A one-dimensional cluster ABC with contact forces

The real line holds one particle A of mass 9, one particle B of mass 1 and one particle C of mass 1. H = Σpᵢ²/2mᵢ + Σgᵢⱼδ(xᵢ − xⱼ) over three pairs (ħ = 1), where g(AB) = −1, g(AC) = 0 and g(BC) = −1. Is ABC stable, and where is the bottom E of its spectrum?

Decimal bounds, including those on the margin of stability, are rounded outwards (lower ones down, upper ones up). Percentages come from the printed bounds.

A pair of reduced mass μ has the cusp exp(−κ|x|), with κ = −μg: κ(AB) = 1 × 9/10 = 9/10, κ(AC) = 0 × 9/10 = 0 and κ(BC) = 1 × 1/2 = 1/2. So AB is bound at −½ × 9/10 × 1 = −9/20 and BC is bound at −½ × 1/2 × 1 = −1/4.

Hall–Post: the internal kinetic energy is the sum of the pairs' relative ones with weights (mᵢ + mⱼ)/11, and each weight divides that pair's energy. That gives E ≥ −(9/20)/(10/11) − (1/4)/(2/11) = −187/100 = −1.8700.

Barta: E is at least the least Hψ/ψ of any positive ψ. The product ψ of the three cusps cancels every δ, and decays in each gap at the rate a = Σκ of the pairs spanning it. With vᵢ = −∂ᵢ ln ψ/mᵢ, the three orderings up to reflection have
ordering | a | v | Hψ/ψ = −Σ½mv² | probability
ABC | 9/10, 1/2 | −1/10, 2/5, 1/2 | −9/200 − 2/25 − 1/8 = −1/4 | 1/2
ACB | 9/10, 7/5 | −1/10, −1/2, 7/5 | −9/200 − 1/8 − 49/50 = −23/20 | 5/28
BAC | 7/5, 1/2 | −7/5, 1/10, 1/2 | −49/50 − 9/200 − 1/8 = −23/20 | 9/28
The least value, in ACB and BAC, proves E ≥ −23/20 = −1.1500. The probabilities go as 1/Πa, and averaging gives E ≤ −7/10 = −0.7000.

The v need not be a gradient. Squaring ∂ᵢ + mᵢvᵢ proves E ≥ −max Σ½mv² whenever the separation speeds of two neighbours, before and after their exchange, add up to at least −2g: 2 for AB, 0 for AC and 2 for BC. The optimum rounds to this, with v reversed and negated in mirror images.
ordering | v | Σ½mv²
ABC | −0.17, 0.59, 0.99 | 0.79415
ACB | −0.08, −0.45, 1.15 | 0.7913
BAC | −1.16, 0.08, 0.45 | 0.80285
In BAC, for instance, BA has 1.24 + 0.76 = 2 with ABC and AC has 0.37 − 0.37 = 0 with BCA. Hence E ≥ −0.80285.

For an upper bound, let the rate in a gap depend freely on the two groups that it separates: a = 1.1 for A–BC, 1.3 for B–AC and 0.66 for C–AB.
ordering | probability | v | Σ½mv² | contacts Σga
ABC | 0.4248 | −11/90, 0.44, 0.66 | 0.3818 | −1.1 − 0.66 = −1.76
ACB | 0.2157 | −11/90, −0.2, 1.3 | 0.9322 | −1.3
BAC | 0.3595 | −1.3, 16/225, 0.66 | 1.086 | −1.3
The unrounded entries give E ≤ −0.7419, and sums of 3, 8 and 24 such functions give −0.7516, −0.7588 and −0.7602 (0.61 s).

Against E ≤ −0.7602, relative gaps are 146% for Hall–Post, 51% for Barta and 4.9% for the unrounded v, whose bound is −0.7971 (8 ms). Uncertified, the optimum's multipliers (and the trial state) give probability 0.424 (0.399) to BAC, 0.311 (0.380) to ABC and 0.265 (0.221) to ACB, while ⟨δ⟩ is 0.98 (0.95) for AB, 0.38 (0.46) for AC and 0.61 (0.57) for BC.

Thresholds are −9/20 for C + AB, −1/4 for A + BC and 0 for B + AC. So ABC is stable, by at least 0.3102 and at most 0.3471, against C + AB.